¹²⁸Sn in the d5/2–g7/2–s1/2–d3/2–h11/2 shell model with a quadrupole force, spin 0

¹²⁸Sn is modelled as 28 neutrons outside an inert ¹⁰⁰Sn core, in the finite basis of the orbits 1d5/2, 0g7/2, 2s1/2, 1d3/2 and 0h11/2 at ε = 0, 0.2, 2.4, 2.6 and 3 MeV. They interact only through the force −0.04 MeV·(r₁r₂/b²)² P₂(cos θ₁₂) between distinct nucleons, for oscillator orbitals of length b. Bound E, the lowest of the 69 levels with spin I = 0 and either parity.

Bounds are rounded outwards (lower ones down, upper ones up). Gaps come from the printed numbers, and each set of other percentages is rounded to sum to 100%, counting any unlisted rest.

Some diagonal elements of the interaction V, in MeV:
s1/2–s1/2, J = 0: 0
s1/2–d3/2, J = 1, 2: 0.224, 0.045
s1/2–h11/2, J = 5, 6: 0, 0
d3/2–d3/2, J = 0, 2: −0.242, 0.145
d3/2–h11/2, J = 4…7: −0.182, 0.098, 0.170, −0.110
h11/2–h11/2, J = 0, 2, 4, 6, 8, 10: −0.414, −0.312, −0.111, 0.107, 0.211, 0.023
Between J = 0 pairs in d5/2, g7/2, s1/2, d3/2, h11/2, V ≈ [−0.277, −0.024, −0.388, −0.085, 0; −0.024, −0.288, 0, −0.262, 0; −0.388, 0, 0, −0.317, 0; −0.085, −0.262, −0.317, −0.242, 0; 0, 0, 0, 0, −0.414].

Average over all determinants of (d5/2)⁶ (g7/2)⁸ (s1/2)² (d3/2)⁴ (h11/2)⁸. Pair counts times means of the unrounded V are 15·0.0553 for d5/2–d5/2, 48·0.0034 for d5/2–g7/2, 12·0.1120 for d5/2–s1/2, 24·0.0173 for d5/2–d3/2, 28·0.0412 for g7/2–g7/2, 32·0.0463 for g7/2–d3/2, 8·0.1120 for s1/2–d3/2, 6·0.0807 for d3/2–d3/2 and 28·0.0376 for h11/2–h11/2, with a mean of 0 for the other 177 pairs. With Σε = 40.8, this centroid, taken without regard to spin, is 48.62.

H is the sum over 378 pairs of V + (ε₁ + ε₂)/27, whose lowest eigenvalues are at least −0.658 (J = 0⁺), −0.538 (J = 2⁺), −0.369 (J = 4⁺) and −0.355 (J = 0⁺). So E ≥ 378·(−0.658) ≥ −248.73.

Minimizing ⟨H⟩ over two-body density matrices that obey necessary conditions gives a lower bound. Coupled to good angular momentum, the matrix has 160 entries, with ⟨I²⟩ = 0. D, Q and G require ⟨O†O⟩ ≥ 0 for O = aa, a†a† and a†a, and T1 and T2 require ⟨O†O + OO†⟩ ≥ 0 for a†a†a† and a†a†a, in blocks labelled by the rank and parity of O. Where a row's optimum clearly violates a block not yet imposed, one is named.
conditions | blocks, largest size | E ≥ | gap | violated eigenvalue | time
D | 17, 9 | −198.771 | 12751% | G(1⁺): −88 | 50 ms
DQ | 34, 9 | 45.370 | 69% | G(1⁺): −1.0 | 0.1 s
DG | 37, 14 | 43.657 | 158% | Q(0⁺): −0.18 | 0.2 s
DQG | 54, 14 | 46.571 | 6.4% | T2(5/2⁺): −0.033 | 0.3 s
+T1 | 81, 37 | 46.571 | 6.4% | T2(5/2⁺): −0.033 | 2 s
+T2 | 112, 118 | 46.641 | 2.8% | – | 39 s
From above, seniority 0 (14 states, 20 ms) gives 47.259 and diagonalization in the better parity sector (1,504 states, 0.9 s) gives 46.695. So 46.641 ≤ E ≤ 46.695 MeV, with the lower bound from the +T2 row, whose own certificate isn't printed. Gaps to that upper bound are shares of 1.925 MeV, the trial state's gain below the centroid.

In the trial state, the DQG certificate's squares make up its gap of 0.124 MeV (Q 58%, G 42%). Of its 20 G blocks, these matter most. Listed, from unrounded values, are the lowest eigenvalue at the DQ optimum, the MeV lost if the block is dropped, its squares' value in the trial state, and the main transitions in its leading square (where that is well determined).
block | eigenvalue | loss | value | transitions
(1⁺) | −1.00 | 0.012 | 0.01 | –
(3⁺) | −1.00 | 0.0059 | 0.03 | 49% h11/2→h11/2, 9% s1/2→d5/2, 8% d5/2→d5/2
(2⁺) | −1.00 | 0.0055 | 0.01 | 40% s1/2→d5/2, 40% d3/2→g7/2, 18% d3/2→d5/2

The orbits' occupations (uncertified), and the number of pairs in the fullest J = 0 state:
optimum | d5/2 | g7/2 | s1/2 | d3/2 | h11/2 | pairs
DQ | 5.93 | 7.96 | 1.00 | 2.00 | 11.12 | 4.72
DQG | 5.98 | 7.98 | 1.35 | 2.69 | 10.00 | 1.65
+T1 | 5.98 | 7.98 | 1.35 | 2.69 | 10.00 | 1.65
+T2 | 5.98 | 7.98 | 1.35 | 2.69 | 10.00 | 1.41
seniority 0 | 6.00 | 8.00 | 1.39 | 2.62 | 10.00 | 1.67
diagonalization | 5.98 | 7.98 | 1.38 | 2.67 | 10.00 | 1.40

With ⟨H⟩ ≤ 46.7 added, the last rung proves that the lowest state has, on average, 5.92 to 6.00 nucleons in d5/2, 7.93 to 8.00 in g7/2, 0.94 to 1.74 in s1/2, 2.30 to 3.11 in d3/2 and 9.86 to 10.12 in h11/2. So d3/2 holds at least 0.89 fewer than the 4 of simple filling.